Consistent marginals for the spin-1 XXZ bond-alternating chain with a field along z and biquadratic exchange

Each cell n ∈ ℤ has spins aₙ and bₙ of length 1 (ħ = 1), and

H = Σₙ [−(aˣₙbˣₙ + aʸₙbʸₙ) − 2 aᶻₙbᶻₙ + bˣₙaˣₙ₊₁ + bʸₙaʸₙ₊₁ + 2 bᶻₙaᶻₙ₊₁ − aᶻₙ − bᶻₙ − (aₙ·bₙ)²].

Bound the ground-state energy per cell, e, by requiring a cluster's density matrix to look translation invariant.

Gaps and percentages come from the printed, rounded numbers.

On the consecutive sites a₁, b₁, a₂, sharing each term equally among its copies gives

K = −(aˣ₁bˣ₁ + aʸ₁bʸ₁) − 2 aᶻ₁bᶻ₁ + bˣ₁aˣ₂ + bʸ₁aʸ₂ + 2 bᶻ₁aᶻ₂ − (1/2) (aᶻ₁ + aᶻ₂) − bᶻ₁ − (a₁·b₁)²,

whose translates add up to H. The lowest sectors of K begin at −4.390 for total Sᶻ = 0 (7 states), −6.236 for 1 (6) and −4.877 for 2 (3). So e ≥ −6.236 (bounds are verified and rounded outwards). Averaged over translations, the true state has the same reduced density matrix (marginal) on a₁ and a₂, and minimizing ⟨K⟩ under that condition raises the bound to −5.207. To see what matters, each row below requires one more operator to have the same mean on all its copies in the cluster. Each was picked for its gain and simplicity, from up to 13 tried at that step.

operator | copies' means in the previous optimal density matrix | e ≥ | part of the full gain so far
aᶻₙ | 1.00, −0.94 | −5.273 | 94%
(aᶻₙ)² | 0.993, 0.926 | −5.207 | 100%

The multipliers of these conditions add terms that cancel between translates. Rounded, they give the certificate

K′ = −(aˣ₁bˣ₁ + aʸ₁bʸ₁) − 2 aᶻ₁bᶻ₁ + bˣ₁aˣ₂ + bʸ₁aʸ₂ + 2 bᶻ₁aᶻ₂ − aᶻ₂ − bᶻ₁ − (a₁·b₁)² + 1.25 (aᶻ₁)² − 1.25 (aᶻ₂)².

On |1, 1, −1⟩, |1, 0, 0⟩, |1, −1, 1⟩, |0, 1, 0⟩, |0, 0, 1⟩, |−1, 1, 1⟩ the matrix is [[−5, 1, 0, 0, 0, 0], [1, 0.25, 1, −1, 0, 0], [0, 1, −2, 0, 0, −1], [0, −1, 0, −2, 1, 0], [0, 0, 0, 1, −4.25, 0], [0, 0, −1, 0, 0, 0]]. The lowest sectors of K′ begin at −5.203 for total Sᶻ = −1, −5.160 for 0 and −5.214 for 1. So e ≥ −5.214. The last row's −5.207 uses the multipliers before rounding, in a separate certificate.

On a₁…a₃, equal shares give −5.5686, and equal marginals on a₁b₁a₂ and a₂b₂a₃ give −5.1801.

operator | copies' means in the previous optimal density matrix | e ≥ | part of the full gain so far
aᶻₙ | 1.00, −0.96, 0.88 | −5.2247 | 89%
(aᶻₙ)² | 0.998, 0.963, 0.929 | −5.1874 | 98%

Rounded, the multipliers of these conditions give

K″ = −0.5 (aˣ₁bˣ₁ + aʸ₁bʸ₁) − 0.5 (aˣ₂bˣ₂ + aʸ₂bʸ₂) − aᶻ₁bᶻ₁ − aᶻ₂bᶻ₂ + 0.5 (bˣ₁aˣ₂ + bʸ₁aʸ₂) + 0.5 (bˣ₂aˣ₃ + bʸ₂aʸ₃) + bᶻ₁aᶻ₂ + bᶻ₂aᶻ₃ − 0.5 aᶻ₂ − 0.5 aᶻ₃ − 0.5 bᶻ₁ − 0.5 bᶻ₂ − 0.5 (a₁·b₁)² − 0.5 (a₂·b₂)² + 0.75 (aᶻ₁)² − 0.75 (aᶻ₃)².

The lowest sectors of K″ begin at −5.186 for total Sᶻ = −1, −5.1915 for 0 and −5.189 for 1. So e ≥ −5.1915. The last row's −5.1874 uses the multipliers before rounding, and the full −5.1801 uses all the conditions, in separate certificates.

Matrix-product states of bond dimension χ give e ≤ −5.168 (χ = 2), −5.1773 (χ = 4) and −5.1774 (χ = 8 to 32). The best product state found has −5.0000, so the correlation energy is about 0.1774. The table's three lower bounds impose no condition, equal means for the terms of H, and equal marginals. The gap from the third to −5.1774 is given relative to the correlation energy.

best cluster tried of each length | states | no condition | terms of H | marginals | gap | time
a₁b₁a₂ | 27 | −6.236 | −5.273 | −5.207 | 17% | 0.4 s
b₁…a₃ | 81 | −5.203 | −5.203 | −5.203 | 14% | 0.1 s
a₁…a₃ | 243 | −5.5686 | −5.1852 | −5.1801 | 1.5% | 0.3 s
a₁…b₃ | 729 | −5.894 | −5.1839 | −5.1791 | 0.96% | 2 s

Hence −5.1791 ≤ e ≤ −5.1774. The lower bound comes from the marginals on a₁…b₃, by a separate certificate that is not printed. On a₁…b₃, operators outside H close 74% of the gap left at −5.1839.

uncertified mean | optimum on 3 spins | on 6 | trial state
aˣₙbˣₙ + aʸₙbʸₙ | 0.057 | 0.018 | 0.017
aᶻₙbᶻₙ | 0.900 | 0.929 | 0.932
bˣₙaˣₙ₊₁ + bʸₙaʸₙ₊₁ | −0.451 | −0.371 | −0.362
bᶻₙaᶻₙ₊₁ | −0.941 | −0.964 | −0.966
aᶻₙ | 0.008 | 0.000 | 0.000
bᶻₙ | 0.004 | 0.000 | 0.000
(aₙ·bₙ)² | 1.006 | 1.004 | 1.003
(aᶻₙ)² | 0.950 | 0.966 | 0.967

The optimum has entropy 1.21 bits on a₁b₁a₂ but 1.24 on a₁, a drop that no translation-invariant state can have. On a₁…b₃ the drop is 0.27 bits.

With coefficient g on O = (aₙ·bₙ)², equal marginals within a₁…b₃ and freshly optimized trial states with χ ≤ 16 give:

g | e ≥ | e ≤ | product state | gap | ⟨O⟩ at the optimum | in the trial state
−0.25 | −4.4270 | −4.4257 | −4.2500 | 0.74% | 1.002 | 1.002
−0.5 | −4.6776 | −4.6762 | −4.5000 | 0.79% | 1.002 | 1.002
−1 | −5.1791 | −5.1774 | −5.0000 | 0.96% | 1.004 | 1.003
−1.5 | −5.6819 | −5.6796 | −5.5000 | 1.3% | 1.008 | 1.006
−2 | −6.1899 | −6.1849 | −6.0000 | 2.7% | 1.036 | 1.021